Testing six moments of three qubits

X, Y, Z are Pauli matrices. Does any state have these means?
  (a) ⟨Z₁⟩ = 0.4, ⟨X₁X₂⟩ = −0.6, ⟨X₁Z₃⟩ = −0.4, ⟨X₂Z₃⟩ = 1, ⟨Y₁Y₂⟩ = −0.6, ⟨Z₁Z₂⟩ = −0.2
  (b) ⟨Z₁⟩ = 0.2, ⟨X₁X₂⟩ = −0.4, ⟨X₁Z₃⟩ = −0.1, ⟨X₂Z₃⟩ = −0.5, ⟨Y₁Y₂⟩ = −1, ⟨Z₁Z₂⟩ = −0.4
  (c) ⟨Z₁⟩ = 0, ⟨X₁X₂⟩ = 0.6, ⟨X₁Z₃⟩ = 0.3, ⟨X₂Z₃⟩ = 0.9, ⟨Y₁Y₂⟩ = −0.6, ⟨Z₁Z₂⟩ = −0.2
  (d) ⟨Z₁⟩ = 0.1, ⟨X₁X₂⟩ = −0.9, ⟨X₁Z₃⟩ = 0.4, ⟨X₂Z₃⟩ = −0.8, ⟨Y₁Y₂⟩ = −0.6, ⟨Z₁Z₂⟩ = −0.3

(a) For A = x₁ + x₂·Z₁ + x₃·iY₁X₂ + x₄·iX₁Y₂ + x₅·iY₁Z₃ with real x, every state has ⟨A†A⟩ = xᵀMx ≥ 0. Here Mᵢⱼ is the real part of ⟨Oᵢ†Oⱼ⟩, for the operators O in A:
  M₁₁ = 1; M₁₂ = ⟨Z₁⟩; M₁₃ = 0; M₁₄ = 0; M₁₅ = 0
  M₂₂ = 1; M₂₃ = ⟨X₁X₂⟩; M₂₄ = −⟨Y₁Y₂⟩; M₂₅ = ⟨X₁Z₃⟩
  M₃₃ = 1; M₃₄ = ⟨Z₁Z₂⟩; M₃₅ = ⟨X₂Z₃⟩
  M₄₄ = 1; M₄₅ = 0
  M₅₅ = 1
With the given numbers, M = [[1, 0.4, 0, 0, 0], [0.4, 1, −0.6, 0.6, −0.4], [0, −0.6, 1, −0.2, 1], [0, 0.6, −0.2, 1, 0], [0, −0.4, 1, 0, 1]]. No principal 2 × 2 minor is negative. Completing squares,
  5xᵀMx = (1/5)(5x₁ + 2x₂)² + (1/5)(3x₂ − x₃ + 5x₄)² + (1/5)(−2x₂ + 5x₃ + 5x₅)² + (1/10)(4x₂ − x₃)² − (3/10)x₃².

The squared forms are independent, so a negative coefficient makes xᵀMx negative for some x, and no state has these means. For example, A = Z₁ + 3iY₁X₂ − 3iY₁Z₃ demands 19 + 6⟨X₁X₂⟩ − 6⟨X₁Z₃⟩ − 18⟨X₂Z₃⟩ ≥ 0, but 19 + 6·(−0.6) − 6·(−0.4) − 18 = −0.2.

(b) With the given numbers, M = [[1, 0.2, 0, 0, 0], [0.2, 1, −0.4, 1, −0.1], [0, −0.4, 1, −0.4, −0.5], [0, 1, −0.4, 1, 0], [0, −0.1, −0.5, 0, 1]]. Completing squares,
  10xᵀMx = (2/5)(5x₁ + x₂)² + (2/5)(5x₂ − 2x₃ + 5x₄)² + (1/210)(42x₃ − 25x₅)² + (1/12390)(−42x₂ + 295x₅)² − (32/59)x₂².

No state has these means: A = 1 − 3Z₁ + 3iX₁Y₂ demands 19 − 6⟨Z₁⟩ + 18⟨Y₁Y₂⟩ ≥ 0, but 19 − 6·0.2 + 18·(−1) = −0.2.

(c) With the given numbers, M = [[1, 0, 0, 0, 0], [0, 1, 0.6, 0.6, 0.3], [0, 0.6, 1, −0.2, 0.9], [0, 0.6, −0.2, 1, 0], [0, 0.3, 0.9, 0, 1]]. Completing squares,
  10xᵀMx = 10x₁² + (2/5)(3x₂ − x₃ + 5x₄)² + (1/10)(3x₂ + 9x₃ + 10x₅)² + (3/2)(3x₂ + x₃)² − 8x₂².

No state has these means: A = Z₁ − 2iY₁X₂ − iX₁Y₂ + iY₁Z₃ demands 7 − 4⟨X₁X₂⟩ + 2⟨Y₁Y₂⟩ + 2⟨X₁Z₃⟩ + 4⟨Z₁Z₂⟩ − 4⟨X₂Z₃⟩ ≥ 0, but 7 − 4·0.6 + 2·(−0.6) + 2·0.3 + 4·(−0.2) − 4·0.9 = −0.4.

(d) With the given numbers, M = [[1, 0.1, 0, 0, 0], [0.1, 1, −0.9, 0.6, 0.4], [0, −0.9, 1, −0.3, −0.8], [0, 0.6, −0.3, 1, 0], [0, 0.4, −0.8, 0, 1]]. Completing squares,
  10xᵀMx = (1/10)(10x₁ + x₂)² + (2/5)(2x₂ − 4x₃ + 5x₅)² + (1/10)(6x₂ − 3x₃ + 10x₄)² + (1/270)(−40x₂ + 27x₃)² − (331/270)x₂².

No state has these means: A = 3Z₁ + 4iY₁X₂ − iX₁Y₂ + 2iY₁Z₃ demands 30 + 24⟨X₁X₂⟩ + 6⟨Y₁Y₂⟩ + 12⟨X₁Z₃⟩ − 8⟨Z₁Z₂⟩ + 16⟨X₂Z₃⟩ ≥ 0, but 30 + 24·(−0.9) + 6·(−0.6) + 12·0.4 − 8·(−0.3) + 16·(−0.8) = −0.8.